Charge transfer with six strictly correlated electrons on 11 sites of a triangular lattice

A finite lattice model has six electrons, at most one per site. Along two unit vectors at 60°, the sites are A (3,0), B (2,1), C (3,1), D (4,1), E (1,2), F (2,2), G (3,2), H (0,3), J (2,3), K (1,4), L (2,4):

     A
    B C D
   E F G
  H   J
     K L

The Coulomb pair energy 36/r is rounded to w = 36, 21, 18, 14, 12, 10, 10 at squared distances r² = 1, 3, 4, 7, 9, 12, 13. For 0 ≤ x ≤ 0.7 the mean occupations are ρ = A 0.6, B 0.6, C 0.6, D 1 − x, E 0.4, F 0.9 − x, G 0.3, H 0.3 + x, J 0.8, K 0.3, L 0.2 + x. A plan is a mixture of configurations (lists of occupied sites) with these means, and V(x) is the least mean repulsion of any plan.

The pair energies are
   B  C  D  E  F  G  H  J  K  L
A 36 36 21 18 21 18 12 14 10 10
B    36 18 36 36 21 18 18 14 12
C       36 21 36 36 14 21 14 14
D          14 21 36 10 18 12 14
E             36 18 36 21 18 14
F                36 21 36 21 18
G                   14 36 18 21
H                      18 21 14
J                         36 36
K                            36

Lower bounds. For a potential u on the sites, let c be the least of repulsion minus summed u over the 462 configurations. Averaging over a plan gives V(x) ≥ c + Σ u_i ρ_i(x), a line of slope u_H + u_L − u_D − u_F. Each u below is optimal at the stated x, and a configuration that attains c is in brackets.
1. At x = 0, u = (34, 56, 75, 43, 35, 76, 68, 0, 61, 16, 13) has c = 343 − 297 = 46 (ABDEGJ) and Σuρ = 301 − 106x, so V ≥ 347 − 106x.
2. At x = 0.7, u = (11, 37, 39, 0, 28, 50, 29, 3, 40, 17, 11) has c = 269 − 102 = 167 (ABDHJL) and Σuρ = 157.3 − 36x, so V ≥ 324.3 − 36x.
3. Lines 1 and 2 cross at x ≈ 0.32, where u = (10, 37, 49, 9, 34, 60, 38, 3, 39, 5, 0) has c = 318 − 158 = 160 (ABDFHJ) and Σuρ = 179.2 − 66x, so V ≥ 339.2 − 66x.
4. Lines 1 and 3 cross at x ≈ 0.20, where u = (27, 49, 66, 28, 32, 71, 53, 0, 50, 14, 11) has c = 318 − 225 = 93 (ABDFHJ) and Σuρ = 252.2 − 88x, so V ≥ 345.2 − 88x.
5. Lines 2 and 3 cross at x ≈ 0.50, where u = (8, 35, 45, 5, 34, 56, 34, 5, 37, 7, 0) has c = 308 − 138 = 170 (ABFGHL) and Σuρ = 165.2 − 56x, so V ≥ 335.2 − 56x.
6. Lines 3 and 4 cross at x ≈ 0.27, where u = (19, 45, 58, 20, 30, 69, 49, 0, 48, 14, 9) has c = 318 − 201 = 117 (ABDFHJ) and Σuρ = 226.4 − 80x, so V ≥ 343.4 − 80x.
7. Lines 2 and 5 cross at x ≈ 0.55, where u = (4, 28, 33, 1, 27, 44, 30, 1, 33, 7, 0) has c = 308 − 107 = 201 (ABFGHL) and Σuρ = 128.2 − 44x, so V ≥ 329.2 − 44x.
8. Lines 4 and 6 cross at x ≈ 0.23, where u = (23, 49, 62, 24, 32, 71, 53, 0, 50, 14, 11) has c = 318 − 217 = 101 (ABDFHJ) and Σuρ = 243.4 − 84x, so V ≥ 344.4 − 84x.
9. Lines 2 and 7 cross at x ≈ 0.61, where u = (10, 36, 39, 0, 28, 50, 29, 3, 39, 16, 9) has c = 308 − 137 = 171 (ABFGHL) and Σuρ = 154.6 − 38x, so V ≥ 325.6 − 38x.

Upper bounds. At both ends, and wherever the highest line changes, a plan attains it:
x = 0: 0.2 ADEFGK + 0.2 BCDFHJ + 0.2 BCDFJL + 0.1 ABDEGJ + 0.1 ABDFJK + 0.1 ACDEFJ + 0.1 ACDFHJ costs 0.2·318 + 0.2·357 + 0.2·370 + 0.1·343 + 0.1·332 + 0.1·370 + 0.1·335 = 347.
Lines 1 and 4, x = 1.8/18 = 0.1: 0.3 BCDFHJ + 0.2 ABDFJL + 0.2 ADEFGK + 0.1 ACDFHJ + 0.1 ACEGJK + 0.1 BCDEJL costs 0.3·357 + 0.2·329 + 0.2·318 + 0.1·335 + 0.1·335 + 0.1·329 = 336.4.
Lines 4 and 8, x = 0.8/4 = 0.2: 0.2 ACEGJK + 0.2 BCDFHJ + 0.1 ABDFHJ + 0.1 ABDFJL + 0.1 ADEFGK + 0.1 ADEFJL + 0.1 BCDFHL + 0.1 BCDHJL costs 0.2·335 + 0.2·357 + 0.1·318 + 0.1·329 + 0.1·318 + 0.1·312 + 0.1·318 + 0.1·297 = 327.6.
Lines 8 and 6, x = 1/4 = 0.25: 0.2 ACEGJK + 0.15 ABDFHJ + 0.15 ADEFJL + 0.15 BCDHJL + 0.1 BCDFHJ + 0.1 BCDFHL + 0.05 ABDFJK + 0.05 ADEFGK + 0.05 BCFGHL costs 0.2·335 + 0.15·318 + 0.15·312 + 0.15·297 + 0.1·357 + 0.1·318 + 0.05·332 + 0.05·318 + 0.05·347 = 323.4.
Lines 6 and 3, x = 4.2/14 = 0.3: 0.3 ACEGJK + 0.2 ABDFHJ + 0.2 BCDFHL + 0.1 ADEFJL + 0.1 BCDHJL + 0.1 BDFHJL costs 0.3·335 + 0.2·318 + 0.2·318 + 0.1·312 + 0.1·297 + 0.1·308 = 319.4.
Lines 3 and 5, x = 4/10 = 0.4: 0.3 BCDHJL + 0.2 ABFGHL + 0.2 ADEFJK + 0.1 ACEGHJ + 0.1 ACFHJL + 0.1 BCDEJK costs 0.3·297 + 0.2·308 + 0.2·317 + 0.1·333 + 0.1·321 + 0.1·333 = 312.8.
Lines 5 and 7, x = 6/12 = 0.5: 0.2 ABFGHL + 0.2 ACEHJL + 0.2 BCDHJL + 0.1 ACEGJK + 0.1 ADEFJK + 0.1 BCDHJK + 0.1 BDFHJL costs 0.2·308 + 0.2·299 + 0.2·297 + 0.1·335 + 0.1·317 + 0.1·304 + 0.1·308 = 307.2.
Lines 7 and 9, x = 3.6/6 = 0.6: 0.3 ACEHJL + 0.2 BCDHJL + 0.1 ABFGHL + 0.1 ABGHJK + 0.1 AEFGKL + 0.1 BCDHJK + 0.1 BDFHJL costs 0.3·299 + 0.2·297 + 0.1·308 + 0.1·304 + 0.1·313 + 0.1·304 + 0.1·308 = 302.8.
Lines 9 and 2, x = 1.3/2 = 0.65: 0.35 ACEHJL + 0.15 ABGHJK + 0.15 BCDHJL + 0.15 BDFHJL + 0.1 BCGHKL + 0.05 ABFGHL + 0.05 ADEFKL costs 0.35·299 + 0.15·304 + 0.15·297 + 0.15·308 + 0.1·303 + 0.05·308 + 0.05·284 = 300.9.
x = 0.7: 0.4 ACEHJL + 0.2 BDFHJL + 0.1 ABGHJK + 0.1 ABGHKL + 0.1 BCDHJL + 0.1 BCGHKL costs 0.4·299 + 0.2·308 + 0.1·304 + 0.1·275 + 0.1·297 + 0.1·303 = 299.1.
Mixing neighbouring plans attains it in between, so V is exact throughout. Its greatest sag below its end-to-end chord is 7.07, and relative to that the largest gap was 73% with 2 lines, 24% with 3, 14% with 4, 7.6% with 5 or 6, 1.4% with 7 and 1.1% with 8.

At a kink two potentials are optimal, so their difference stops a combination of counts n from fluctuating:
x | slope | in every optimal plan
0.1 | −106 → −88 | 15n(H) + 13n(KL) + 12n(E) + 10n(F) + 8n(AB) + 6n(C) + 4n(J) = 43, and also n(DGJ) = 2
0.2 | −88 → −84 | n(ACD) = 2
0.25 | −84 → −80 | 2n(HK) + n(EFJL) = 4
0.3 | −80 → −66 | 13n(E) + 12n(H) + n(B) − 2n(DG) = 11, and also n(DG) = 1
0.4 | −66 → −56 | 3n(HK) + 2n(EL) + n(ABJ) = 7, and also n(EL) = 1
0.5 | −56 → −44 | 4n(KL) − 3n(BE) − 8n(CF) = −7, and also n(CF) = 1
0.6 | −44 → −38 | 3n(KL) + 2n(B) − 4n(H) − 5n(E) − 7n(DG) = −6, and also n(HKL) = 2
0.65 | −38 → −36 | 2n(L) + n(ABJK) = 4
For any bias b between −106 and −88, V(x) − bx is least at x = 0.1.